Is there a complete gap above band 6 of a body-centred cubic lattice with space group I2₁3?

An atom in the infinite continuum has H = −∇² + V with

V = −[sin(x + y) + sin(x − y) + cyclic] − 0.8 (cos 2x + cos 2y + cos 2z).

Lengths are in units of a/2π and energies of (2πħ/a)²/2m, for a cube of side a. Reciprocal vectors G = (h, j, l) have integer entries with h + j + l even, and |G|² = h² + j² + l². Bound Δ = min E₇(k) − max E₆(k), over the whole Brillouin zone of the primitive cell. “+ cyclic” adds the two images, under x → y → z → x, of all the terms before it in its sum.

Bounds are rounded outwards (lower ones down, upper ones up), and squared distances are rounded up. Percentages and bounds on Δ come from the printed numbers, unless marked “before rounding” or “by slope”.

Term by term V ≥ −(1×6 + 0.8×3) = −8.4, and subdividing the cell proves V ≥ v = −3.85. Treated as separate oscillators (uncertified), the wells give no gap above band 6, to the digits shown.

well at (in units of π) | per primitive cell | V | curvatures κ | quanta √(2κ) | lowest level
(0.14, 0.14, 0.14) | 4 | −3.84 | 2.78, 2.78, 5.12 | 2.36, 2.36, 3.20 | 0.12

Symmetry and time reversal leave 1/24 of the zone, a polyhedron with corners Γ = (0, 0, 0), N = (1/2, 1/2, 0), N′ = (1/2, 0, 1/2), P = (1/2, 1/2, 1/2) and H = (1, 0, 0), where |k|² ≤ 1. Plane waves up to a cutoff give upper bounds. On the rest H(k) ≥ d(G) = (|G| − |k|max)² − 3.85. If every d exceeds 1.8, subtracting Σ V|G⟩⟨G|V/(d − 1.8) over them (Schur) gives a lower matrix, whose levels below 1.8 are lower bounds at every k. Where a coarse search puts the edges, the two matrices give:

G² up to | waves | least d | E₆ at P | E₇ at H
4 | 19 | (√6 − 1.00)² − 3.85 ≈ −1.7 | ≤ 1.962, no lower bound | ≤ 2.110, no lower bound
10 | 79 | (√12 − 1.00)² − 3.85 ≈ 2.2 | [0.962, 1.469] | [0.684, 1.178]
16 | 141 | (√18 − 1.00)² − 3.85 ≈ 6.7 | [1.413, 1.435] | [1.087, 1.109]
26 | 321 | (√30 − 1.00)² − 3.85 ≈ 16.2 | [1.42368, 1.42382] | [1.09852, 1.09867]

With 321 waves, the symmetry points and corners show that Δ ≤ 1.099 − 1.423 = −0.324:

k | levels for V = 0 | lower bands, roughly | E₆ | E₇
Γ | 0, 2 (×12) | −1.26, −0.04, −0.04, −0.04, 1.11 | [1.112, 1.113] | [1.506, 1.507]
N | 1/2 (×2), 3/2 (×4), 5/2 (×4) | −1.04, −0.72, −0.12, 0.36, 1.06 | [1.099, 1.100] | [1.685, 1.686]
P | 3/4 (×4), 11/4 (×12) | −0.91, −0.91, 0.06, 0.06, 1.42 | [1.423, 1.424] | [1.540, 1.541]
H | 1 (×6), 3 (×8) | −0.73, −0.73, −0.73, 0.97, 0.97 | [0.966, 0.968] | [1.098, 1.099]

In between, use that H(k) − |k|² is affine in k. Cut the domain into eight cells and freeze the six lowest states of each centre. Their top Ritz value is at least E₆ and convex in k, so the corners prove E₆ ≤ 1.688:

corners (worst 6 cells) | top Ritz value there
(1/2, 0, 0), N, P, (3/4, 1/4, 1/4) | 1.469, 1.246, 1.688, 1.503
(1/2, 0, 0), N′, P, (3/4, 1/4, 1/4) | 1.454, 1.264, 1.688, 1.483
(1/4, 1/4, 1/4), N, P, (1/2, 0, 0) | 1.315, 1.240, 1.655, 1.518
(1/4, 1/4, 1/4), N′, P, (1/2, 0, 0) | 1.335, 1.220, 1.644, 1.489
(1/2, 0, 0), N′, (3/4, 1/4, 1/4), H | 1.391, 1.583, 1.380, 1.388
(1/2, 0, 0), N, (3/4, 1/4, 1/4), H | 1.428, 1.539, 1.384, 1.352

For E₇, cut the domain afresh, and in each cell add to the lower matrix a large multiple of the projector on the centre's six lowest states. That has rank six, so the least eigenvalue μ is still at most E₇. For any point c, μ − |k − c|² is concave in k, so its least value at the corners bounds the whole cell. With rounded entries this gives E₇ ≥ 0.967:

corners (worst 6 cells) | μ there | c | squared distance to c | least difference
(1/2, 0, 0), (3/4, 0, 1/4), (3/4, 1/4, 1/4), H | 1.191, 1.299, 1.321, 0.968 | (0.97, 0, 0) | 0.221, 0.111, 0.174, 0.001 | 0.967
(1/2, 0, 0), (3/4, 1/4, 0), (3/4, 1/4, 1/4), H | 1.224, 1.265, 1.316, 0.991 | (0.98, 0, 0) | 0.231, 0.116, 0.178, 0.001 | 0.990
Γ, N′, P, (1/2, 0, 0) | 1.089, 1.645, 1.371, 1.254 | (0.16, 0.16, 0.16) | 0.077, 0.257, 0.347, 0.167 | 1.012
Γ, N, P, (1/2, 0, 0) | 1.108, 1.590, 1.386, 1.215 | (0.16, 0.16, 0.16) | 0.077, 0.257, 0.347, 0.167 | 1.031
(1/2, 0, 0), N, P, (3/4, 1/4, 1/4) | 1.167, 1.583, 1.451, 1.350 | (0.5, 0.11, 0.11) | 0.025, 0.165, 0.305, 0.102 | 1.142
(1/2, 0, 0), N′, P, (3/4, 1/4, 1/4) | 1.194, 1.623, 1.442, 1.323 | (0.5, 0.13, 0.13) | 0.034, 0.154, 0.274, 0.092 | 1.160

Conversely, E₆ ≥ 1.44428 at about (0.570, 0.430, 0.430), found by the bisection below, and E₇ ≤ 1.09867 at H, so Δ ≤ −0.34561. The slack is the distance to that, as a share of its size. Now bisect the worst cell repeatedly, each half keeping its parent's bound if that is better. Here the corner values and distances aren't rounded. For comparison, the last column uses only that √(E + 3.85) has slope at most 1 in k, with at least as many cells.

cells | max E₆ ≤ | min E₇ ≥ | Δ ≥ | slack | time | Δ ≥, by slope
2 + 2 | 1.976 | 0.611 | −1.365 | 295% | 0.8 s | −5.017
8 + 8 | 1.688 | 0.968 | −0.720 | 108% | 4.3 s | −3.343
40 + 40 | 1.490 | 1.098 | −0.392 | 13% | 24 s | −1.982
200 + 40 | 1.4500 | 1.0980 | −0.3520 | 1.8% | 38 s | −1.109
800 + 40 | 1.44443 | 1.09809 | −0.34634 | 0.21% | 87 s | −0.697

So −0.34634 ≤ Δ ≤ −0.34561, and the bands overlap. Before rounding, the cutoff's uncertainty in the two levels behind the upper bound makes up 37% of this interval. Discarding the cells whose bounds rule them out puts the maximum within 0.073 of (0.57, 0.43, 0.43) and the minimum within 0.028 of H, up to symmetry, so the overlap is indirect. The symmetry points and corners alone overestimate Δ by at least 1.098 − 1.424 + 0.3456 = 0.0196.

The same proof at other depths gives:

V scaled by | max E₆ | min E₇ | Δ
0.5 | [2.173, 2.179] | [1.723, 1.725] | [−0.456, −0.448]
1 | [1.44428, 1.44443] | [1.09809, 1.09867] | [−0.34634, −0.34561]
1.5 | [0.465, 0.476] | [0.226, 0.229] | [−0.250, −0.236]
2 | [−0.625, −0.603] | [−0.756, −0.751] | [−0.153, −0.126]